The best order of 7 unequal line charges in a linear harmonic trap

7 classical particles move on the x axis: 3 of kind A (charge q = 1, trap energy 0.5x²), 2 of kind B (charge q = 6, trap energy 0.5x²) and 2 of kind C (charge q = 9, trap energy 0.5x²). A pair at distance r adds −qq′ ln r. Find the order in the ground state, and enclose its energy E₀.

Bounds, including the cost of other orders, are rounded outwards (lower ones down, upper ones up), and the closest rival's energy down and its slack up. Percentages come from the printed bounds.

Clusters first. Write each trap energy as kx²/2. The k total 7, so Lagrange's identity bounds the trap energy below by Σ_pairs kk′r²/14, and each pair can be minimized alone.
pair | number | energy | best r | minimum
AA | 3 | (1/14)r² − ln r | 2.646 | −0.4730
AB | 6 | (1/14)r² − 6 ln r | 6.481 | −8.2130
AC | 6 | (1/14)r² − 9 ln r | 7.937 | −14.1441
BB | 1 | (1/14)r² − 36 ln r | 15.875 | −81.5297
BC | 4 | (1/14)r² − 54 ln r | 19.442 | −133.2421
CC | 1 | (1/14)r² − 81 ln r | 23.812 | −216.2846
So E₀ ≥ −966.35. The sum of a triple's three such pair energies has the minimum (certified as below) AAA −1.072 (×1), AAB −16.552 (×6), AAC −28.415 (×6), BAB −97.562 (×3), BAC −154.444 (×12), CAC −241.734 (×3), BBC −335.537 (×2), CBC −471.557 (×2). Each pair lies in 5 triples, and dividing the total by 5 gives E₀ ≥ −951.26. The 35 clusters of 4, divided by 10, give −930.82. The 21 clusters of 5, divided by 10, give −911.22.

In a fixed order each pair energy is convex in x′ − x, so it lies above its tangent at trial positions, a constant force qq′/r. The particles then decouple. With G the net force on one from the others, minimizing kx²/2 − Gx gives E ≥ E_trial − Σ (kx − G)²/(2k) for that whole order. Take CBAAABC at −13.8, −4.7, −1, 0, 1, 4.7, 13.8. For each later particle, a row gives the distance, the pair energy and the force on that particle.
C₁ | 9.1, −119.2468, 5.934 | 12.8, −22.945, 0.703 | 13.8, −23.622, 0.652 | 14.8, −24.2516, 0.608 | 18.5, −157.5596, 2.919 | 27.6, −268.7431, 2.935
B₂ | 3.7, −7.85, 1.622 | 4.7, −9.2854, 1.277 | 5.7, −10.4428, 1.053 | 9.4, −80.6655, 3.83 | 18.5, −157.5596, 2.919
A₃ | 1, 0, 1 | 2, −0.6931, 0.5 | 5.7, −10.4428, 1.053 | 14.8, −24.2516, 0.608
A₄ | 1, 0, 1 | 4.7, −9.2854, 1.277 | 13.8, −23.622, 0.652
A₅ | 3.7, −7.85, 1.622 | 12.8, −22.945, 0.703
B₆ | 9.1, −119.2468, 5.934
particle | G | kx | slack
C₁ | −13.751 | −13.8 | 0.00120
B₂ | −4.767 | −4.7 | 0.00224
A₃ | −0.836 | −1 | 0.0134
A₄ | 0 | 0 | 0
A₅ | 0.836 | 1 | 0.0134
B₆ | 4.767 | 4.7 | 0.00224
C₇ | 13.751 | 13.8 | 0.00120
The rows' pair energies sum to −616.3681 − 265.8033 − 35.3875 − 32.9074 − 30.795 − 119.2468, and the trap adds 213.5300. The minimum for CBAAABC is therefore in [−887.012, −886.978].

trial for CBAAABC | lower | upper | gap/(Σ_pairs qq′)
equal spacing 4.6 from −13.8, matched to the equilibrium | −1066 | −802 | 62%
equilibrium rounded to 0.1 | −887.012 | −886.978 | 0.0080%
equilibrium rounded to 0.01 | −886.988259 | −886.988182 | 1.8×10⁻⁵%
equilibrium rounded to 0.001 | −886.9882061 | −886.9882040 | 4.9×10⁻⁷%
Here Σ_pairs qq′ = 426. Measured from the final upper bound, the cluster bounds leave 19%, 15%, 10% and 5.7%.

The closest rival, CABAABC, taken at −13.3, −4.3, −2.7, 0.1, 1.1, 5, 14, has the unbalanced forces −0.009, 0.001, −0.086, 0.07, 0.053, 0.034, 0.038, so it can't go below its energy less its slack, −875.297 − 0.009 = −875.306. Certifying all 108 orders (up to reflection) at their equilibria, in interval arithmetic, took 0.2 s. The table has the lowest 14 and the highest two.
rank | order | spacings | E, at least
1 | CBAAABC | 9.07, 3.76, 0.95, 0.95, 3.76, 9.07 | −886.9882047
2 | CABAABC | 9.00, 1.60, 2.84, 1.00, 3.89, 9.00 | −875.30
3 | CAABABC | 9.20, 0.88, 1.74, 2.47, 4.02, 8.92 | −869.43
4 | CAAABBC | 9.26, 0.90, 0.83, 2.03, 5.38, 8.81 | −867.71
5 | CABABAC | 9.00, 1.53, 3.01, 3.01, 1.53, 9.00 | −862.55
6 | BCAAABC | 7.07, 5.05, 0.97, 0.96, 3.86, 9.08 | −858.83
7 | CAABBAC | 9.23, 0.86, 1.67, 4.78, 1.47, 8.98 | −855.62
8 | BBAAACC | 6.50, 4.21, 0.96, 0.96, 4.53, 9.77 | −854.63
9 | BCAABAC | 6.98, 5.20, 1.02, 2.91, 1.57, 9.06 | −846.56
10 | BCABAAC | 6.90, 5.35, 2.54, 1.72, 0.88, 9.28 | −840.24
11 | BABAACC | 6.61, 1.42, 3.15, 1.02, 4.71, 9.69 | −839.43
12 | BBAACAC | 6.41, 4.39, 1.01, 3.46, 2.03, 9.30 | −838.16
13 | BCBAAAC | 6.79, 6.75, 2.00, 0.83, 0.90, 9.35 | −838.14
14 | BACAABC | 6.78, 1.82, 3.81, 1.03, 4.07, 9.01 | −837.54
107 | AACCBBA | 0.58, 1.12, 6.53, 5.83, 4.41, 0.77 | −671.71
108 | AABCCBA | 0.57, 0.86, 4.81, 7.14, 5.03, 0.75 | −663.26
The first equilibrium's energy is at most −886.9882046. So −886.9882047 ≤ E₀ ≤ −886.9882046, and the ground state is CBAAABC. Any inequivalent order costs at least 11 more, about 2.6% of Σ_pairs qq′.